Anticommuting sets for a cluster–Ising model on an infinite chain of linked triangles

Each site has a spin ½ with Pauli matrices X, Y, Z, and a string is a product of these. H is the sum of h over all shifts of the site numbers by multiples of 3. Enclose the ground-state energy per cell, e₀, for
  (a) h = −Z₃X₄Z₅Z₆ − Z₁X₂Z₃ − Z₁Z₂X₃Z₄ − Y₁Y₂ − Y₁Y₃ − Y₂Y₃ − Y₃Y₄
  (b) h = −2Z₃X₄Z₅Z₆ − Z₁X₂Z₃ − Z₁Z₂X₃Z₄ + 4Y₁Y₂ + Y₁Y₃ + Y₂Y₃ + 3Y₃Y₄
  (c) h = −3Z₃X₄Z₅Z₆ − Z₁X₂Z₃ − 4Z₁Z₂X₃Z₄ + Z₁Z₂ + Z₁Z₃ + Z₂Z₃ + 3Z₃Z₄

Bounds are rounded outwards (lower ones down, upper ones up). Percentages come from the rounded numbers as printed.

(a) Giving each term its own lowest eigenvalue, e₀ ≥ −7. After averaging the state over shifts, a string and its shifts have the same mean. These terms anticommute:
  Z₃X₄Z₅Z₆ with Y₁Y₃, Y₂Y₃, Y₆Y₇
  Z₁X₂Z₃ with Y₃Y₄
  Z₁Z₂X₃Z₄ with Y₄Y₅, Y₄Y₆
  Y₃Y₄ with Z₄X₅Z₆, Z₄Z₅X₆Z₇
A sum Σ aP of mutually anticommuting strings squares to Σ a², so it is at least −√(Σ a²). Splitting the terms into such groups,
  −Z₁X₂Z₃ − Y₃Y₄ ≥ −√(1 + 1) = −√2
  −Y₂Y₃ − Z₃X₄Z₅Z₆ ≥ −√(1 + 1) = −√2
  −Z₁Z₂X₃Z₄ − Y₄Y₆ ≥ −√(1 + 1) = −√2
  −Y₁Y₂ ≥ −1
and e₀ ≥ −1 − 3√2 ≥ −5.2427.

Putting a = ⟨P⟩ gives Σ⟨P⟩² ≤ 1 on any such set. These inequalities can be added with weights, even where the sets overlap. The weighted sets
  5 × {Z₁X₂Z₃, Y₃Y₄}
  4 × {Z₁Z₂X₃Z₄, Y₄Y₅}
  2 × {Z₃X₄Z₅Z₆, Y₁Y₃}
  4 × {Z₃X₄Z₅Z₆, Y₂Y₃}
  2 × {Z₁Z₂X₃Z₄, Y₄Y₆}
add up to 6⟨Z₃X₄Z₅Z₆⟩² + 5⟨Z₁X₂Z₃⟩² + 6⟨Z₁Z₂X₃Z₄⟩² + 4⟨Y₁Y₂⟩² + 4⟨Y₁Y₃⟩² + 4⟨Y₂Y₃⟩² + 5⟨Y₃Y₄⟩² ≤ 17. By Cauchy–Schwarz, with each squared coupling divided by its coefficient in that sum,
  ⟨h⟩² ≤ 17·(1/6 + 1/5 + 1/6 + 1/4 + 1/4 + 1/4 + 1/5) = 1513/60,
so e₀ ≥ −5.0217.

For an upper bound, take the state (unnormalized, with Z = 1 on ↑), repeated every three sites:
  6|↑↑↑⟩ + 4|↑↑↓⟩ + 6|↑↓↑⟩ − 4|↑↓↓⟩ + 4|↓↑↑⟩ − 3|↓↑↓⟩ − 4|↓↓↑⟩ − 3|↓↓↓⟩ on sites 1, 2 and 3, with ⟨Y₁⟩ = ⟨Y₃⟩ = 0, ⟨Z₁⟩ = ⟨Z₃⟩ = 27/77, ⟨Y₁Y₂⟩ = ⟨Y₂Y₃⟩ = ⟨X₁Z₂Z₃⟩ = ⟨Z₁Z₂X₃⟩ = 72/77, ⟨Y₁Y₃⟩ = 68/77, ⟨Z₁X₂Z₃⟩ = 1
A term's mean is the product of its parts' means in the blocks. This gives ⟨h⟩ = −(27/77)·(72/77) − 1 − (72/77)·(27/77) − 72/77 − 68/77 − 72/77 ≤ −4.4090.

Hence −5.0217 ≤ e₀ ≤ −4.4090, a gap of 14% of the trial energy's depth below the spectrum's mean (at 0). A ring of 12 sites gives −4.717 (uncertified).

(b) Term by term, e₀ ≥ −13. Grouping the terms,
  −Z₁X₂Z₃ + 3Y₃Y₄ ≥ −√(1 + 9) = −√10
  Y₁Y₃ − 2Z₃X₄Z₅Z₆ ≥ −√(1 + 4) = −√5
  −Z₁Z₂X₃Z₄ + 4Y₄Y₅ ≥ −√(1 + 16) = −√17
  Y₂Y₃ ≥ −1
and e₀ ≥ −1 − √5 − √10 − √17 ≥ −10.5215.

The weighted sets
  3 × {Z₁X₂Z₃, Y₃Y₄}
  7 × {Z₁Z₂X₃Z₄, Y₄Y₅}
  2 × {Z₃X₄Z₅Z₆, Y₁Y₃}
  2 × {Z₃X₄Z₅Z₆, Y₂Y₃}
  3 × {Z₃X₄Z₅Z₆, Y₆Y₇}
add up to 7⟨Z₃X₄Z₅Z₆⟩² + 3⟨Z₁X₂Z₃⟩² + 7⟨Z₁Z₂X₃Z₄⟩² + 7⟨Y₁Y₂⟩² + 2⟨Y₁Y₃⟩² + 2⟨Y₂Y₃⟩² + 6⟨Y₃Y₄⟩² ≤ 17. By Cauchy–Schwarz,
  ⟨h⟩² ≤ 17·(4/7 + 1/3 + 1/7 + 16/7 + 1/2 + 1/2 + 9/6) = 595/6,
so e₀ ≥ −9.9583.

For an upper bound, take these blocks side by side, repeated every six sites:
  |↑↑↑⟩ + |↑↑↓⟩ − |↑↓↑⟩ + |↑↓↓⟩ + 3|↓↑↑⟩ − 3|↓↑↓⟩ + 3|↓↓↑⟩ + 3|↓↓↓⟩ on sites 3, 4 and 5, with ⟨Y₃⟩ = ⟨Y₄⟩ = ⟨Y₅⟩ = ⟨X₃Z₄⟩ = ⟨Z₄Z₅⟩ = 0, ⟨Z₃⟩ = ⟨Z₄X₅⟩ = −4/5, ⟨Y₃Y₄⟩ = −3/5, ⟨Y₄Y₅⟩ = ⟨Z₃X₄Z₅⟩ = −1
  |↑↑↑⟩ + |↑↑↓⟩ − |↑↓↑⟩ + |↑↓↓⟩ + 3|↓↑↑⟩ − 3|↓↑↓⟩ + 3|↓↓↑⟩ + 3|↓↓↓⟩ on sites 6, 7 and 8, with ⟨Y₆⟩ = ⟨Y₇⟩ = ⟨Y₈⟩ = ⟨X₆Z₇⟩ = ⟨Z₇Z₈⟩ = 0, ⟨Z₆⟩ = ⟨Z₇X₈⟩ = −4/5, ⟨Y₆Y₇⟩ = −3/5, ⟨Y₇Y₈⟩ = ⟨Z₆X₇Z₈⟩ = −1
The terms of h and of its shift by 3 give e₀ ≤ [−2·(−1)·(−4/5) − (−4/5)·(−4/5) + 4·(−1) + 3·(−3/5) − 2·(−1)·(−4/5) − (−4/5)·(−4/5) + 4·(−1) + 3·(−3/5)]/2 = −8.04.

Hence −9.9583 ≤ e₀ ≤ −8.04, a gap of 24% of the trial energy's depth below the spectrum's mean (at 0). A ring of 12 sites gives −8.158.

(c) Term by term, e₀ ≥ −14. These terms anticommute:
  Z₃X₄Z₅Z₆ with Z₃Z₄, Z₄Z₅, Z₄Z₆
  Z₁X₂Z₃ with Z₁Z₂, Z₂Z₃
  Z₁Z₂X₃Z₄ with Z₁Z₃, Z₂Z₃, Z₃Z₄
Grouping the terms,
  −Z₁X₂Z₃ + Z₂Z₃ ≥ −√(1 + 1) = −√2
  −4Z₁Z₂X₃Z₄ + 3Z₃Z₄ ≥ −√(16 + 9) = −5
  Z₄Z₆ − 3Z₃X₄Z₅Z₆ ≥ −√(1 + 9) = −√10
  Z₁Z₂ ≥ −1
and e₀ ≥ −6 − √2 − √10 ≥ −10.5765.

The weighted sets
  3 × {Z₁X₂Z₃, Z₁Z₂}
  4 × {Z₁Z₂X₃Z₄, Z₁Z₃}
  4 × {Z₁Z₂X₃Z₄, Z₂Z₃}
  4 × {Z₁Z₂X₃Z₄, Z₃Z₄}
  8 × {Z₃X₄Z₅Z₆, Z₃Z₄}
  1 × {Z₃X₄Z₅Z₆, Z₄Z₅}
add up to 9⟨Z₃X₄Z₅Z₆⟩² + 3⟨Z₁X₂Z₃⟩² + 12⟨Z₁Z₂X₃Z₄⟩² + 4⟨Z₁Z₂⟩² + 4⟨Z₁Z₃⟩² + 4⟨Z₂Z₃⟩² + 12⟨Z₃Z₄⟩² ≤ 24. By Cauchy–Schwarz,
  ⟨h⟩² ≤ 24·(9/9 + 1/3 + 16/12 + 1/4 + 1/4 + 1/4 + 9/12) = 100,
so e₀ ≥ −10.

For an upper bound, start from the uniform mixture with Z₁Z₂X₃Z₄ = Z₃X₄Z₅Z₆ = 1, repeated every three sites. With c = cos θ and s = sin θ, U = exp(iθG/2) has U†PU = cP + i·sPG if P anticommutes with G. Apply U, with all its repeats, in turn for
  G = Z₁Z₂Y₃, c₁ = 12/13, s₁ = −5/13
  G = Z₃Y₄Z₆, c₂ = 40/41, s₂ = −9/41
Only products of the fixed strings have nonzero means in the starting state, so ⟨Z₃X₄Z₅Z₆⟩ = c₁c₂ = 480/533, ⟨Z₁X₂Z₃⟩ = ⟨Z₁Z₃⟩ = ⟨Z₂Z₃⟩ = 0, ⟨Z₁Z₂X₃Z₄⟩ = c₁ = 12/13, ⟨Z₁Z₂⟩ = c₁s₂ = −108/533, ⟨Z₃Z₄⟩ = s₁c₂ = −200/533. This gives ⟨h⟩ = −3·(480/533) − 4·(12/13) − 108/533 + 3·(−200/533) = −4116/533 ≤ −7.7223.

Hence −10 ≤ e₀ ≤ −7.7223, a gap of 29% of the trial energy's depth below the spectrum's mean (at 0). A ring of 12 sites gives −8.892.